Casimir bounds for Ni₆Cu₂ as an 8-site fragment of the face-centred cubic lattice

Sites 1, 2, 3, 5, 6, 7 are Ni²⁺ (s = 1); sites 4, 8 are Cu²⁺ (s = 1/2). H = Σ J Sᵢ·Sⱼ over 12 bonds (model values, cm⁻¹):
J = 60 on 2–4, 5–8
J = 12 on 2–3, 5–7
J = 8 on 1–2, 1–5, 1–6, 2–5, 2–6, 5–6
J = −8 on 3–6, 6–7
Bound E₀, the lowest of its 2916 energies, by splitting H into solvable pieces.

Bounds are rounded outwards (lower ones down, upper ones up). Gaps, the slack and its shares come from the printed numbers.

If H is a sum of pieces, E₀ is at least the sum of their lowest eigenvalues. S(A) sums the spins on the sites A, so S(A)² = Σ s(s+1) + 2Σ Sᵢ·Sⱼ. Two such spins of sizes a and b, coupled to c (written a ⊗ b → c), have S(A)·S(B) = [c(c+1) − a(a+1) − b(b+1)]/2. Images are under (2 5)(3 7)(4 8).

Minimizing each bond, E₀ ≥ −6×8×1×(1 + 1) − 2×12×1×(1 + 1) − 2×60×(1/2)×(1 + 1) − 2×8×1×1 = −280. That would need S₂·S(1,3,4,5,6) = −4×2 − 1 = −9, below its minimum −5.5.

A star is a site with some of its neighbours. A linear program shares the couplings among stars:
  4 S₂·S(1,3,4,5) ≥ −4×1×(7/2 + 1) = −18; likewise S₅·S(1,2,7,8)
  8 S₂·S(3,4,6) ≥ −8×1×(5/2 + 1) = −28; likewise S₅·S(6,7,8)
  4 S₁·S(2,6) ≥ −4×1×(2 + 1) = −12; likewise S₁·S(5,6)
  48 S₂·S₄ ≥ −48×(1/2)×(1 + 1) = −48; likewise S₅·S₈
  −8 S₃·S₆ ≥ −8×1×1 = −8; likewise S₆·S₇
Pairs in several pieces get their full J: 2×4 = 8 on 1–2, 1–6, 2–5; 8 + 4 = 12 on 2–3; 48 + 8 + 4 = 60 on 2–4 (and pairs equivalent by symmetry). So E₀ ≥ −2×18 − 2×28 − 2×12 − 2×48 − 2×8 = −228. No weights do better: ⟨Sᵢ·Sⱼ⟩ = −1 on 1–2, 1–5, 2–4, 2–5, 2–6, 5–6, 5–8; −2 on 1–6; −1.5 on 2–3, 5–7; 1 on 3–6, 6–7 obeys all such inequalities at this energy. But it makes S(1,2,5,6)² = 8 + 2×(−5×1 − 2) = −6, below its minimum 0.

Adding triangles and tetrahedra:
  4 S(1,2,5,6)² ≥ 0
  12 S₂·S(3,4) ≥ −12×1×(3/2 + 1) = −30; likewise S₅·S(7,8)
  48 S₂·S₄ ≥ −48×(1/2)×(1 + 1) = −48; likewise S₅·S₈
  −8 S₃·S₆ ≥ −8×1×1 = −8; likewise S₆·S₇
Pairs in several pieces get their full J: 48 + 12 = 60 on 2–4 (and pairs equivalent by symmetry). Subtract the squares' s(s+1) terms, 16×2 = 32. So E₀ ≥ −2×30 − 2×48 − 2×8 − 32 = −204. Bicliques such as S(2,6)·S(1,3,5) gain nothing.

S(A)², S(B)² and S(A)·S(B) commute, so mixed pieces are solvable too, bonded or not:
  (40/7) S(2,4)·S(1,3,5,6,8) + (180/7) S(2,4)² + (4/7) S(1,3,5,6,8)² is least at 1/2 ⊗ 5/2 → 2: (40/7)×(−7/4) + (180/7)×(3/4) + (4/7)×(35/4) = 100/7 [2 images]
  −(24/7) S(2,3,4)·S(5,7,8) + (22/7) S(2,3,4)² + (22/7) S(5,7,8)² is least at 1/2 ⊗ 1/2 → 1: −(24/7)×(1/4) + (22/7)×(3/4) + (22/7)×(3/4) = 27/7
  −(32/7) S₄·S(1,3,5,6) + (4/7) S(1,3,5,6)² is least at 1/2 ⊗ 2 → 5/2: −(32/7)×1 + (4/7)×6 = −8/7 [2 images]
  −(16/7) S(1,6)·S(3,8) + (6/7) S(1,6)² + (4/7) S(3,8)² is least at 2 ⊗ 3/2 → 7/2: −(16/7)×3 + (6/7)×6 + (4/7)×(15/4) = 3/7 [2 images]
  −(24/7) S₄·S(3,5,8) + (4/7) S(3,5,8)² is least at 1/2 ⊗ 3/2 → 2: −(24/7)×(3/4) + (4/7)×(15/4) = −3/7 [2 images]
  −8 S₆·S(3,7) + (12/7) S(3,7)² is least at 1 ⊗ 2 → 3: −8×2 + (12/7)×6 = −40/7
  −4 S₃·S₄ ≥ −4×1×(1/2) = −2; likewise S₇·S₈
  −(8/7) S₄·S₈ ≥ −(8/7)×(1/2)×(1/2) = −2/7
Pairs in several pieces get their full J: 40/7 + 2×8/7 = 8 on 1–2, 2–6; 2×8/7 − 16/7 = 0 on 1–3; 40/7 + 8/7 − 16/7 − 32/7 = 0 on 1–4, 4–6; 2×12/7 + 4×8/7 = 8 on 1–6; 44/7 + 40/7 = 12 on 2–3; 360/7 + 44/7 + 2×8/7 = 60 on 2–4; 2×40/7 − 24/7 = 8 on 2–5; 3×8/7 − 24/7 = 0 on 2–7, 3–8; 2×40/7 − 2×24/7 − 32/7 = 0 on 2–8; 44/7 + 40/7 − 24/7 − 4 − 32/7 = 0 on 3–4; 2×8/7 − 16/7 − 8 = −8 on 3–6; 24/7 − 24/7 = 0 on 3–7; 2×40/7 − 8/7 − 3×24/7 = 0 on 4–8 (and pairs equivalent by symmetry). Subtract the squares' s(s+1) terms, (584/7)×2 + (428/7)×(3/4) = 1489/7. So E₀ ≥ 2×100/7 + 27/7 − 2×8/7 + 2×3/7 − 2×3/7 − 40/7 − 2×2 − 2/7 − 1489/7 = −1348/7.

Any state's mean energy bounds E₀ from above. A collinear state with 2, 5 down frustrates 1–6, 2–5 and gives −2×30 − 2×12 − 6×8 + 2×8 = −116. In a coupled state Sᵢ acts as gᵢS(A) (projection theorem), with g = 1 at first. Joining A to B adds the energy K times the product S(A)·S(B), where K = Σ J gᵢgⱼ over the bonds between them:
  Align S(3,6) to 2: g = 1/2, inner bonds −8×1 = −8.
  S₁ with S(3,6), 1 ⊗ 2 → 2: product (6 − 2 − 6)/2 = −1, K = 8×(1/2) = 4, energy −4; g scales by (2 − 1)/6 = 1/6 and 5/6.
  S₂ with S₄, 1 ⊗ 1/2 → 1/2: product (0.75 − 2 − 0.75)/2 = −1, K = 60, energy −60; g scales by (2 − 1)/0.75 = 4/3 and −1/3.
  S₅ with S₈, 1 ⊗ 1/2 → 1/2: product (0.75 − 2 − 0.75)/2 = −1, K = 60, energy −60; g scales by (2 − 1)/0.75 = 4/3 and −1/3.
  S(1,3,6) with S(2,4), 2 ⊗ 1/2 → 3/2: product (3.75 − 6 − 0.75)/2 = −1.5, K = 8×(1/6)×(4/3) + 12×(5/12)×(4/3) + 8×(5/12)×(4/3) = 116/9, energy −58/3; g scales by (6 − 1.5)/3.75 = 6/5 and −1/5.
  S(1,2,3,4,6) with S₇, 3/2 ⊗ 1 → 5/2: product (8.75 − 3.75 − 2)/2 = 1.5, K = −8×(1/2) = −4, energy −6; g scales by (3.75 + 1.5)/8.75 = 3/5 and 2/5.
  S(1,2,3,4,6,7) with S(5,8), 5/2 ⊗ 1/2 → 2: product (6 − 8.75 − 0.75)/2 = −1.75, K = 8×(3/25)×(4/3) + 8×(−4/25)×(4/3) + 8×(3/10)×(4/3) + 12×(2/5)×(4/3) = 688/75, energy −1204/75.
So E₀ ≤ −8 − 4 − 2×60 − 58/3 − 6 − 1204/75 = −13004/75, with S = 2.

method | certified E₀ | relative gap to −179.99
12 bonds | ≥ −280.00 | 56%
+ 84 stars | ≥ −228.00 | 27%
+ 7 triangles and tetrahedra | ≥ −204.00 | 13%
+ 9 bicliques | ≥ −204.00 | 13%
13 pieces as above | ≥ −192.58 | 7.0%
best mixed pieces found (0.2 s) | ≥ −192.02 | 6.7%
SDP, ⟨O†O⟩ ≥ 0 for O linear in the spins (16 moments, <0.1 s) | ≥ −258.97 | 44%
SDP, O quadratic (202 moments, <0.1 s) | ≥ −181.13 | 0.63%
collinear | ≤ −116.00 | 36%
coupled | ≤ −173.38 | 3.7%
diagonalization (blocks ≤ 145, <0.1 s) | −180.00 to −179.99 | 0

Uncertified ⟨Sᵢ·Sⱼ⟩, averaged over images, in the ground state (coupled state in brackets): −0.236 (−0.307) on 1–2, −0.750 (−0.500) on 1–6, −1.238 (−0.883) on 2–3, −0.987 (−1.000) on 2–4, 0.147 (0.373) on 2–5, −0.624 (−0.767) on 2–6, 0.831 (0.875) on 3–6. The last split's slack, −179.99 + 192.58 = 12.59, divides among its pieces by how far their means in that state (from unrounded correlations) exceed their minima:
piece | mean | minimum | share with images
−(32/7) S₄·S(1,3,5,6) + (4/7) S(1,3,5,6)² | 0.5 | −8/7 | 26%
−(16/7) S(1,6)·S(3,8) + (6/7) S(1,6)² + (4/7) S(3,8)² | 1.41 | 3/7 | 16%
(40/7) S(2,4)·S(1,3,5,6,8) + (180/7) S(2,4)² + (4/7) S(1,3,5,6,8)² | 15.14 | 100/7 | 14%
−8 S₆·S(3,7) + (12/7) S(3,7)² | −4.2 | −40/7 | 12%
−(24/7) S(2,3,4)·S(5,7,8) + (22/7) S(2,3,4)² + (22/7) S(5,7,8)² | 5.34 | 27/7 | 12%
−(24/7) S₄·S(3,5,8) + (4/7) S(3,5,8)² | 0.20 | −3/7 | 10%
−4 S₃·S₄ | −1.45 | −2 | 9%
−(8/7) S₄·S₈ | −0.002 | −2/7 | 2%
Rounding makes the shares total 101%.

Diagonalization finds S = 2 for the ground state. It puts other total spins, led by 1, above −178.70, so at least 1.29 cm⁻¹ higher.